Li₃Be¹²⁺ as a kite, lowest π state: a lower bound from the local energy, built term by term

An electron moves around these fixed nuclei, with positions (x, y, z) in bohr:
  1: charge 4 at (1.56, 0, 0)
  2: charge 3 at (−2.04, 0, 0)
  3: charge 3 at (−0.84, 1.2, 0)
  4: charge 3 at (−0.84, −1.2, 0)
E is the lowest level that is odd in z. In atomic units, without the constant repulsion between the nuclei, H = −∇²/2 + V, where V is the sum over the nuclei of −(charge)/(distance from the nucleus). The lowest such state is χ = z times a positive function, as it has no nodes beyond those that its symmetry forces. Since ∇²χ = 0, ∇²(χf) = χΔf, where Δf = ∇²f + 2∇χ·∇f/χ.
A variational calculation with many Gaussians gives E ≈ −5.826 (computed). The task is to prove a lower bound without a basis set.

Terms that are alike share a coefficient, and are written as sums:
  Σ is over all the nuclei
  Σ_A is over nucleus 1
  Σ_B is over nucleus 2
  Σ_C is over nuclei 3 and 4
  Σ_L is over the pair (3, 4), 2.4 apart
  Σ_M is over the pairs (1, 3) and (1, 4), 2.7 apart
  Σ_N is over the pair (1, 2), 3.6 apart
  Σ_U is over the triple (1, 3, 4)
Inside a sum, a, b and d are the electron's distances from the first, second and third nucleus. So |∇a| = 1 and Δa = 4/a, and c = ∇a·∇b is the cosine of the angle between the directions to the two nuclei. Also r² = x² + y² + z².

The local energy of φ = χ exp(−S) is
  W = Hφ/φ = V + ΔS/2 − |∇S|²/2.
For any state ψ of this symmetry, integration by parts gives ⟨ψ|H − W|ψ⟩ = ∫|∇ψ − ψ∇φ/φ|²/2 ≥ 0, so E ≥ inf W (Barta's inequality). Here S must be finite inside the region. It may have cusps, but no kink across a surface, which would add a delta function to W. W is concave in the coefficients of S, so optimizing them is a convex problem with one constraint for each configuration, and only a few constraints are active. Adding a multiple of f to S changes W at the rate Δf/2 − ∇S·∇f. It can raise the best bound by at most its coefficient times the sum of these rates, weighted by the active constraints' Lagrange multipliers. Limits are for ε → 0⁺. Where W diverges, the constraint is that its leading coefficient is not negative, and the rates are those of that coefficient. The rates use the printed coefficients. Multipliers and optimized values are only computed. The multipliers add up to 1, apart from those where W diverges, and negligible ones are left out. “Proved” means that W ≥ the bound was verified for all configurations by interval arithmetic on boxes, with 1/r as a coordinate far away, and with each pole bounded through its coefficient. Proved bounds are rounded down, and the gaps and their percentages come from the bounds and E as printed.

Start with S = α Σ_A(a) + β Σ_B(a) + γ Σ_C(a), a product of orbitals on all the nuclei. W's poles at the nuclei must not be negative, so α ≥ 2, β ≥ 3/2 and γ ≥ 3/2. But far away all the ∇a are parallel, so |∇S|² tends to at least 169/4, and the best bound is only −169/8. S needs each cusp only near its own nucleus.

Each new term comes from a scan of simple ones, with additive constants sized from the variational calculation. Every candidate in turn is added, with all the coefficients roughly optimized, and one is picked by how close its bound comes to the computed E, with a penalty for a long formula. The other candidates shown are sampled afterwards, favouring those that gain, but leaving out any that beat it or nearly tie. Pairs of the candidates shown are tried too, though some may be skipped. A pair is kept only if it looks clearly better than those tried that include the term picked and have no tiny coefficient. The search also tries dropping a term that it added earlier. These tries are reported only when they are adopted.

Round 1. About 310 candidates are tried for a term δf, including these:
  f = Σ_N(ln(3 + (a − b)²)), Δf = Σ_N(8(a − b)/(a(3 + (a − b)²)) − 8(a − b)/(b(3 + (a − b)²)) + 4(1 − c)/(3 + (a − b)²) + 8(a − b)²(c − 1)/(3 + (a − b)²)²).
  f = Σ_L(1/(3 + ab)), Δf = Σ_L(−4a/(b(3 + ab)²) − 4b/(a(3 + ab)²) − 2c/(3 + ab)² + 2a²/(3 + ab)³ + 2b²/(3 + ab)³ + 4abc/(3 + ab)³).
  f = Σ_N(ln(1 + (a − b)²)), Δf = Σ_N(8(a − b)/(a(1 + (a − b)²)) − 8(a − b)/(b(1 + (a − b)²)) + 4(1 − c)/(1 + (a − b)²) + 8(a − b)²(c − 1)/(1 + (a − b)²)²).
  f = ln(Σ_A(exp(−a)) + 1.5 Σ_B(exp(−a)) + Σ_C(exp(−a))).
With all the coefficients optimized again:
  f | best δ | bound
  Σ_N(ln(3 + (a − b)²)) | −2.1 | −11.61
  Σ_L(1/(3 + ab)) | −26 | −8.02
  Σ_N(ln(1 + (a − b)²)) | −1.4 | −13.77
  ln(Σ_A(exp(−a)) + 1.5 Σ_B(exp(−a)) + Σ_C(exp(−a))) | −2.1 | −5.99
Keep ln(Σ_A(exp(−a)) + 1.5 Σ_B(exp(−a)) + Σ_C(exp(−a))), so that S = α Σ_A(a) + β Σ_B(a) + γ Σ_C(a) + δ ln(Σ_A(exp(−a)) + 1.5 Σ_B(exp(−a)) + Σ_C(exp(−a))).
With δ = −2.14, γ = 0.25, β = −0.03 and α = 0.2, E ≥ −5.997 is proved, which leaves a gap of 0.17 to the computed E.
At the optimum, the active constraints are:
  (1) (−1, 0, 1), 1.4 from nucleus 2: multiplier 0.75
  (2) (−1.6, 1.5, 0), 0.82 from nucleus 3: multiplier 0.23
  (3) (1.8, 0, 0), 0.24 from nucleus 1: multiplier 0.02

Round 2. About 300 candidates are tried for a term ηf, including these:
  f = Σ_L(ln(a² + b²)), Δf = Σ_L(20/(a² + b²) − 4a²/(a² + b²)² − 4b²/(a² + b²)² − 8abc/(a² + b²)²).
  f = Σ_U(ln(a + b + d)).
  f = ln(Σ(exp(−2a))), for which, with m for the sum, ∇m = Σ((−2 exp(−2a))∇a), Δm = Σ((4 − 8/a) exp(−2a)) and Δf = Δm/m − |∇m|²/m².
  f = x/√(3 + r²), Δf = 3r²x/((3 + r²)²√(3 + r²)) − 7x/((3 + r²)√(3 + r²)).
  f = ln(Σ_A(exp(−1.5a)) + Σ_B(exp(−1.5a)) + 0.03 Σ_C(exp(−1.5a))).
  f = ln(Σ_A(exp(−1.5a)) + Σ_B(exp(−1.5a)) + 0.7 Σ_C(exp(−1.5a))).
One more from the sample is left out, because its weighted sum of rates is unreliable.
With all the coefficients optimized again:
  f | rates at (1), (2), (3) | weighted sum | best η | bound
  Σ_L(ln(a² + b²)) | 0.297, −0.867, −1.32 | −0.0031 | no gain (meaning under about 1% of what is left to gain)
  Σ_U(ln(a + b + d)) | 0.041, −0.40, 0.22 | −0.057 | −0.41 | −5.981
  ln(Σ(exp(−2a))) | 0.79, −0.19, −11 | 0.33 | 0.13 | −5.967
  x/√(3 + r²) | 0.056, 0.34, −0.84 | 0.10 | 0.66 | −5.952
  ln(Σ_A(exp(−1.5a)) + Σ_B(exp(−1.5a)) + 0.03 Σ_C(exp(−1.5a))) | 0.22, 0.27, −8.3 | 0.061 | no gain
  ln(Σ_A(exp(−1.5a)) + Σ_B(exp(−1.5a)) + 0.7 Σ_C(exp(−1.5a))) | 0.40, 0.054, −8.1 | 0.15 | 0.76 | −5.948
Keep ln(Σ_A(exp(−1.5a)) + Σ_B(exp(−1.5a)) + 0.7 Σ_C(exp(−1.5a))), so that S = α Σ_A(a) + β Σ_B(a) + γ Σ_C(a) + δ ln(Σ_A(exp(−a)) + 1.5 Σ_B(exp(−a)) + Σ_C(exp(−a))) + η ln(Σ_A(exp(−1.5a)) + Σ_B(exp(−1.5a)) + 0.7 Σ_C(exp(−1.5a))).
With η = 0.8, δ = −3.67, γ = 0.23, β = −0.24 and α = 0.06, E ≥ −5.95 is proved, which leaves a gap of 0.12.

Round 3. About 290 candidates are tried for a term ζf, including these:
  f = Σ_L(ln(a + b)), Δf = Σ_L(4/(a(a + b)) + 4/(b(a + b)) − 2(1 + c)/(a + b)²).
  f = z²/√(1 + r²), Δf = −9z²/((1 + r²)√(1 + r²)) + 3r²z²/((1 + r²)²√(1 + r²)) + 6/√(1 + r²).
  f = (x³ − 3xy²)/(3 + r²)², Δf = −44x³/(3 + r²)³ + 132xy²/(3 + r²)³ + 24r²x³/(3 + r²)⁴ − 72r²xy²/(3 + r²)⁴.
  f = Σ_N(a/(a + b)), Δf = Σ_N(4/(a(a + b)) − 2(3 + c)/(a + b)² − 4a/(b(a + b)²) + 4a(1 + c)/(a + b)³).
  f = Σ_N((a − b)³), Δf = Σ_N(−12a²/b + 48a + 12b²/a − 48b − 12ac + 12bc).
  f = Σ_C(ln(0.3 + a²)), Δf = Σ_C(10/(0.3 + a²) − 4a²/(0.3 + a²)²).
  f = Σ_M((a − b)²/(a + b)²), Δf = Σ_M(8(a − b)/(a(a + b)²) − 8(a − b)/(b(a + b)²) + 4(1 − c)/(a + b)² − 8(a − b)²/(a(a + b)³) − 8(a − b)²/(b(a + b)³) + 12(1 + c)(a − b)²/(a + b)⁴).
With all the coefficients optimized again:
  f | best ζ | bound
  Σ_L(ln(a + b)) | −0.40 | −5.918
  z²/√(1 + r²) | −0.041 | −5.936
  (x³ − 3xy²)/(3 + r²)² | −0.27 | −5.942
  Σ_N(a/(a + b)) | 0.33 | −5.944
  Σ_N((a − b)³) | 0.00079 | −5.942
  Σ_C(ln(0.3 + a²)) | −0.21 | −5.889
  Σ_M((a − b)²/(a + b)²) | −0.024 | −5.946
Keep Σ_C(ln(0.3 + a²)), so that S = α Σ_A(a) + β Σ_B(a) + γ Σ_C(a) + δ ln(Σ_A(exp(−a)) + 1.5 Σ_B(exp(−a)) + Σ_C(exp(−a))) + η ln(Σ_A(exp(−1.5a)) + Σ_B(exp(−1.5a)) + 0.7 Σ_C(exp(−1.5a))) + ζ Σ_C(ln(0.3 + a²)).
With ζ = −0.2, η = 0.77, δ = −3.82, γ = 0.49, β = −0.411 and α = −0.06, E ≥ −5.893 is proved, which leaves a gap of 0.067.
At the optimum, the active constraints are:
  (1) (−1.24, 0, 0.89), 1.2 from nucleus 2: multiplier 0.63
  (2) (1, 0, 1.4), 1.5 from nucleus 1: multiplier 0.16
  (3) (−1.15, 1.17, 0.54), 0.62 from nucleus 3: multiplier 0.14
  (4) (2.3, 0, 0), 0.74 from nucleus 1: multiplier 0.07

Round 4. About 290 candidates are tried for a term κf, including these:
  f = ln(0.03 Σ_A(exp(−4a)) + Σ_B(exp(−4a)) + Σ_C(exp(−4a))).
  f = ln(0.03 Σ_A(exp(−2.5a)) + Σ_B(exp(−2.5a)) + Σ_C(exp(−2.5a))).
  f = Σ_C(ln(1 + a)), Δf = Σ_C(4/(a(1 + a)) − 1/(1 + a)²).
  f = Σ_M(1/(a + b)), Δf = Σ_M(−4/(a(a + b)²) − 4/(b(a + b)²) + 4(1 + c)/(a + b)³).
  f = (x³ − 3xy²)/(3 + r²)³, Δf = −66x³/(3 + r²)⁴ + 198xy²/(3 + r²)⁴ + 48r²x³/(3 + r²)⁵ − 144r²xy²/(3 + r²)⁵.
One more from the sample is left out, because its weighted sum of rates is unreliable.
With all the coefficients optimized again:
  f | rates at (1), (2), (3), (4) | weighted sum | best κ | bound
  ln(0.03 Σ_A(exp(−4a)) + Σ_B(exp(−4a)) + Σ_C(exp(−4a))) | 1.6, 5.5, −6.0, 0.66 | 1.1 | 0.0021 | −5.888
  ln(0.03 Σ_A(exp(−2.5a)) + Σ_B(exp(−2.5a)) + Σ_C(exp(−2.5a))) | 0.58, 3.1, −3.2, 0.87 | 0.47 | 0.0086 | −5.887
  Σ_C(ln(1 + a)) | 0.105, −0.581, 0.613, −1.01 | −0.012 | −0.41 | −5.888
  Σ_M(1/(a + b)) | 0.013, 0.20, 0.035, 0.38 | 0.072 | 0.17 | −5.879
  (x³ − 3xy²)/(3 + r²)³ | 0.032, −0.012, −0.050, −0.024 | 0.0096 | 0.33 | −5.887
Keep Σ_M(1/(a + b)), so that S = α Σ_A(a) + β Σ_B(a) + γ Σ_C(a) + δ ln(Σ_A(exp(−a)) + 1.5 Σ_B(exp(−a)) + Σ_C(exp(−a))) + η ln(Σ_A(exp(−1.5a)) + Σ_B(exp(−1.5a)) + 0.7 Σ_C(exp(−1.5a))) + ζ Σ_C(ln(0.3 + a²)) + κ Σ_M(1/(a + b)).
With κ = 0.17, ζ = −0.21, η = 0.77, δ = −3.84, γ = 0.514, β = −0.425 and α = −0.062, E ≥ −5.881 is proved, which leaves a gap of 0.055.

So far, S = −0.062 Σ_A(a) − 0.425 Σ_B(a) + 0.514 Σ_C(a) − 3.84 ln(Σ_A(exp(−a)) + 1.5 Σ_B(exp(−a)) + Σ_C(exp(−a))) + 0.77 ln(Σ_A(exp(−1.5a)) + Σ_B(exp(−1.5a)) + 0.7 Σ_C(exp(−1.5a))) − 0.21 Σ_C(ln(0.3 + a²)) + 0.17 Σ_M(1/(a + b))
gives E ≥ −5.881. The gap is 0.94% of the binding energy, −E.

The search went further. Those steps are left out, as each gained little or was not proved, but they did lead to a better bound. The best one proved is E ≥ −5.869, which leaves a gap of 0.043, and comes from
  S = −0.079 Σ_A(a) − 0.453 Σ_B(a) + 0.512 Σ_C(a) − 4.04 ln(Σ_A(exp(−a)) + 1.5 Σ_B(exp(−a)) + Σ_C(exp(−a))) + 0.99 ln(Σ_A(exp(−1.5a)) + Σ_B(exp(−1.5a)) + 0.7 Σ_C(exp(−1.5a))) − 0.2 Σ_C(ln(0.3 + a²)) + 0.2 Σ_M(1/(a + b)) + 0.09y²/(1 + r²) − 0.06 ln(Σ_A(exp(−2.5a)) + Σ_B(exp(−2.5a)) + 0.7 Σ_C(exp(−2.5a))).